The mixture A₂₀B₄ in a one-dimensional trap, with contact forces

20 bosons A of mass 3 and four bosons B of mass 4 move in ℝ, each with p²/2m + ½mx² (ħ = ω = 1). A pair at distance r has V = 0.1δ(r) for AA, V = 0.05δ(r) for AB and V = 0.1δ(r) for BB. E is the ground-state energy.

Bounds, including those on the pairs' levels, are rounded outwards (lower ones down, upper ones up). The gap and its percentage come from the printed numbers.

The total mass is 60 + 16 = 76. Post's identity makes H − 1/2 a sum of pair terms ½wp² + ½kr² + V, with k = mm′/76 and w = (m + m′)²/(76mm′). For gδ(r) the lowest level is η√(wk), where 2Γ(¾ − η/2)/Γ(¼ − η/2) = −γ and γ = g/(w³k)^¼.
pair | number | k | w | √(wk) | γ | η | level ≥
AA | 190 | 9/76 | 1/19 | 0.078947 | 1.5513 | 1.01331 | 0.0799
AB | 80 | 3/19 | 49/912 | 0.09211 | 0.71077 | 0.8079 | 0.0744
BB | 6 | 4/19 | 1/19 | 0.1053 | 1.3435 | 0.9731 | 0.1024
So E ≥ 0.5 + 190 × 0.0799 + 80 × 0.0744 + 6 × 0.1024 = 22.2474.

The internal kinetic energy of A₂₀ and B₄ can be reshared, since any normalized mix of pᵢ − P/N, pⱼ − P′/N′ and two species' relative momentum is conjugate to r, with P and P′ their total momenta. A share s from N bosons of total mass M gives like pairs w = 4s/M, and n unlike pairs √w = Σ√(s(N − 1)²/Mn) + √((M + M′)²/76MM′n). A gives 0.85 (was 15/19) to AA and 0.15 (was 4/19) to AB; B gives 0.75 (was 15/19) to AB and 0.25 (was 4/19) to BB (20 ms to optimize).
pair | w, rounded down | √(wk) | γ | η | level ≥
AA | 0.85 × 1/15 ≥ 0.056666 | 0.08192 | 1.468 | 0.9978 | 0.0817
AB | [√(0.15 × 361/4800) + √(0.75 × 9/1280) + √(19/19200)]² ≥ 0.044221 | 0.08356 | 0.8225 | 0.8429 | 0.0704
BB | 0.25 × 1/4 ≥ 0.062500 | 0.1147 | 1.181 | 0.9375 | 0.1075
Now E ≥ 0.5 + 190 × 0.0817 + 80 × 0.0704 + 6 × 0.1075 = 22.3000.

From above take exp(−½Σar²), with a = 0.061 for AA, 0.12 for AB and 0.093 for BB. A pair has ⟨r²⟩ = (1/2)R and ⟨δ⟩ = 1/√(πR), where R is its resistance in a network of conductances a. Modes within A have stiffness 20 × 0.061 + 4 × 0.12 = 1.7 and within B have stiffness 20 × 0.12 + 4 × 0.093 = 2.772. Energies are rounded up.
pair | R | (1/4)a(1/m + 1/m′) | (1/4)kR | ⟨V⟩ | all such pairs
AA | 2/1.7 ≈ 1.17647 | 0.01017 | 0.03483 | 0.05202 | 18.43380
AB | (19/20)/1.7 + (3/4)/2.772 + 1/9.600 ≈ 0.9336 | 0.01750 | 0.03686 | 0.02920 | 6.68480
BB | 2/2.772 ≈ 0.7215 | 0.01163 | 0.03798 | 0.06643 | 0.69624
With the centre of mass, E ≤ 26.3149.

So 22.3000 ≤ E ≤ 26.3149. The gap 4.0149 is 32% of the trial state's Σ|⟨V⟩| = 12.6, and resharing gained little. Gaussians of the unrounded widths overshoot the reshared levels by totals of 3.2664 for AA, 0.6002 for AB and 0.1114 for BB, leaving 0.0369 for the trial state's extra kinetic energy and rounding.

Changing only AB gives:
V for AB | A's share to AB | Post | reshared | upper
−0.05δ(r) | 0.33 | 16.047 | 16.271 | 21.342
0.025δ(r) | 0.14 | 21.263 | 21.338 | 25.123
0.1δ(r) | 0.2 | 23.575 | 23.594 | 28.590